Completing the square for a linear-plus-cubic potential in two dimensions

(a) A particle in two dimensions has H = −∇² + V with V = 2r³ + r/4 (ħ²/2m = 1). E₀ is its lowest energy with angular momentum ℓ = 2. Bound E₀ from below by factorizing H, and from above by a trial state.
(b) As in (a), with V = 2r³ + 2r.
(c) As in (a), with V = 2r³ + 4r.

Bounds are rounded outwards (lower ones down, upper ones up). Gaps, and the percentages by which bounds miss, come from the rounded numbers as printed.

(a) Writing ψ = r²e^(2iθ)f(r) makes f a radial function in 6 dimensions, with ∇²f = f″ + 5f′/r and weight r⁵.

For real W(r), integrating ‖f′ + Wf‖² by parts gives H = A†A + U, with A = d/dr + W and U = V + div W − W², where div W = W′ + 5W/r (it is enough to treat f that vanish near r = 0). As A†A ≥ 0, E₀ ≥ inf U, and a number lies under U if the difference can be written with no negative term.

With W = ar, U = 2r³ − a²r² + r/4 + 6a, and inf U is largest near a = 1.95. For W = 2r,
  div W = 12 and W² = 4r²
  U = 2r³ − 4r² + r/4 + 12
  U − 149/15 = 2r³ − 4r² + r/4 + 31/15 = 2r(r − 5/4)² + (r − 23/16)² + 1/3840 ≥ 0
so E₀ ≥ 149/15 > 9.933.

With W = kr + b + a/r, U = 2r³ − k²r² + (1/4 − 2bk)r − 2ak − b² + 6k + (5b − 2ab)/r + (4a − a²)/r², and inf U is largest near a = 0.451, b = −1.16 and k = 2.63. For W = 13r/5 − 27/25 + 2/(5r),
  div W = 78/5 − 27/(5r) + 8/(5r²) and W² = 169r²/25 − 702r/125 + 2029/625 − 108/(125r) + 4/(25r²)
  U = 2r³ − 169r²/25 + 2933r/500 + 7721/625 − 567/(125r) + 36/(25r²)
  r²(U − 1286/125) = 2r⁵ − 169r⁴/25 + 2933r³/500 + 1291r²/625 − 567r/125 + 36/25 = (r − 2/3)²[(r − 7/5)²(2r + 5143/4400) + (4459/13200)(r − 409/245)²] + (1369/118125)(r − 20/37)² ≥ 0
so E₀ ≥ 1286/125 = 10.288.

Upper bound. The mean energy of any trial state is at least E₀. The state f = e^(−a²r²/2) has ⟨rⁿ⁺²⟩/⟨rⁿ⟩ = (n + 6)/(2a²) and ⟨r⟩ = 15√π/(16a), and kinetic energy 3a². So ⟨H⟩ = 3a² + 105√π/(16a³) + 15√π/(64a), which has a minimum near a = 1.43, and a = 17/12 gives E₀ ≤ 289/48 + 11340√π/4913 + 45√π/272 < 10.406.

So 10.288 ≤ E₀ ≤ 10.406, a gap of 1.1% of the height above the bottom of the well. Numerically (uncertified) E₀ ≈ 10.3836. On the same scale the lower bounds 9.933 and 10.288 miss it by 4.3% and 0.92%, and the upper by 0.22%. In the numerical state, and for the last W, ⟨A†A⟩ makes up 3% of E₀ − 1286/125 and ⟨U − 1286/125⟩ the other 97%.

(b) With W = ar, U = 2r³ − a²r² + 2r + 6a, and inf U is largest near a = 2.10. For W = 17r/8,
  div W = 51/4 and W² = 289r²/64
  U = 2r³ − 289r²/64 + 2r + 51/4
  U − 145/12 = 2r³ − 289r²/64 + 2r + 2/3 = 2r(r − 5/4)² + (31/64)(r − 36/31)² + 5/372 ≥ 0
so E₀ ≥ 145/12 > 12.083.

With W = kr + b + a/r, U = 2r³ − k²r² + (2 − 2bk)r − 2ak − b² + 6k + (5b − 2ab)/r + (4a − a²)/r², and inf U is largest near a = 0.334, b = −0.837 and k = 2.60. For W = 77r/30 − 23/30 + 3/(10r),
  div W = 77/5 − 23/(6r) + 6/(5r²) and W² = 5929r²/900 − 1771r/450 + 383/180 − 23/(50r) + 9/(100r²)
  U = 2r³ − 5929r²/900 + 2671r/450 + 2389/180 − 253/(75r) + 111/(100r²)
  r²(U − 123/10) = 2r⁵ − 5929r⁴/900 + 2671r³/450 + 35r²/36 − 253r/75 + 111/100 = (r − 2/3)²[(r − 4/3)²(2r + 1844/1575) + (169/700)(r − 149/117)²] + 28r/6075 + 53/4860 ≥ 0
so E₀ ≥ 123/10 = 12.3.

Upper bound. The state f = e^(−a²r²/2) has ⟨rⁿ⁺²⟩/⟨rⁿ⟩ = (n + 6)/(2a²) and ⟨r⟩ = 15√π/(16a), and kinetic energy 3a². So ⟨H⟩ = 3a² + 105√π/(16a³) + 15√π/(8a), which has a minimum near a = 1.48, and a = 22/15 gives E₀ ≤ 484/75 + 354375√π/170368 + 225√π/176 < 12.407.

So 12.300 ≤ E₀ ≤ 12.407, a gap of 0.86% of the height above the bottom of the well. Numerically (uncertified) E₀ ≈ 12.3946. On the same scale the lower bounds 12.083 and 12.300 miss it by 2.5% and 0.76%, and the upper by 0.10%. In the numerical state, and for the last W, ⟨A†A⟩ makes up 3% of E₀ − 123/10 and ⟨U − 123/10⟩ the other 97%.

(c) With W = ar, U = 2r³ − a²r² + 4r + 6a, and inf U is largest near a = 2.38. For W = 19r/8,
  div W = 57/4 and W² = 361r²/64
  U = 2r³ − 361r²/64 + 4r + 57/4
  U − 57/4 = 2r³ − 361r²/64 + 4r = 2r(r − 361/256)² + 751r/32768 ≥ 0
so E₀ ≥ 57/4 = 14.25.

With W = kr + b + a/r, U = 2r³ − k²r² + (4 − 2bk)r − 2ak − b² + 6k + (5b − 2ab)/r + (4a − a²)/r², and inf U is largest near a = 0.224, b = −0.523 and k = 2.60. For W = 21r/8 − 11/20 + 9/(40r),
  div W = 63/4 − 11/(4r) + 9/(10r²) and W² = 441r²/64 − 231r/80 + 1187/800 − 99/(400r) + 81/(1600r²)
  U = 2r³ − 441r²/64 + 551r/80 + 11413/800 − 1001/(400r) + 1359/(1600r²)
  r²(U − 1453/100) = 2r⁵ − 441r⁴/64 + 551r³/80 − 211r²/800 − 1001r/400 + 1359/1600 = (r − 7/5)²[(r − 3/5)²(2r + 63/64) + (1/8)(r − 37/50)² + 499/380000] + (49/1520)(r − 131/175)² ≥ 0
so E₀ ≥ 1453/100 = 14.53.

Upper bound. The state f = e^(−a²r²/2) has ⟨rⁿ⁺²⟩/⟨rⁿ⟩ = (n + 6)/(2a²) and ⟨r⟩ = 15√π/(16a), and kinetic energy 3a². So ⟨H⟩ = 3a² + 105√π/(16a³) + 15√π/(4a), which has a minimum near a = 1.53, and a = 23/15 gives E₀ ≤ 529/75 + 354375√π/194672 + 225√π/92 < 14.615.

So 14.530 ≤ E₀ ≤ 14.615, a gap of 0.58% of the height above the bottom of the well. Numerically (uncertified) E₀ ≈ 14.6108. On the same scale the lower bounds 14.250 and 14.530 miss it by 2.5% and 0.55%, and the upper by 0.029%. In the numerical state, and for the last W, ⟨A†A⟩ makes up 2% of E₀ − 1453/100 and ⟨U − 1453/100⟩ the other 98%.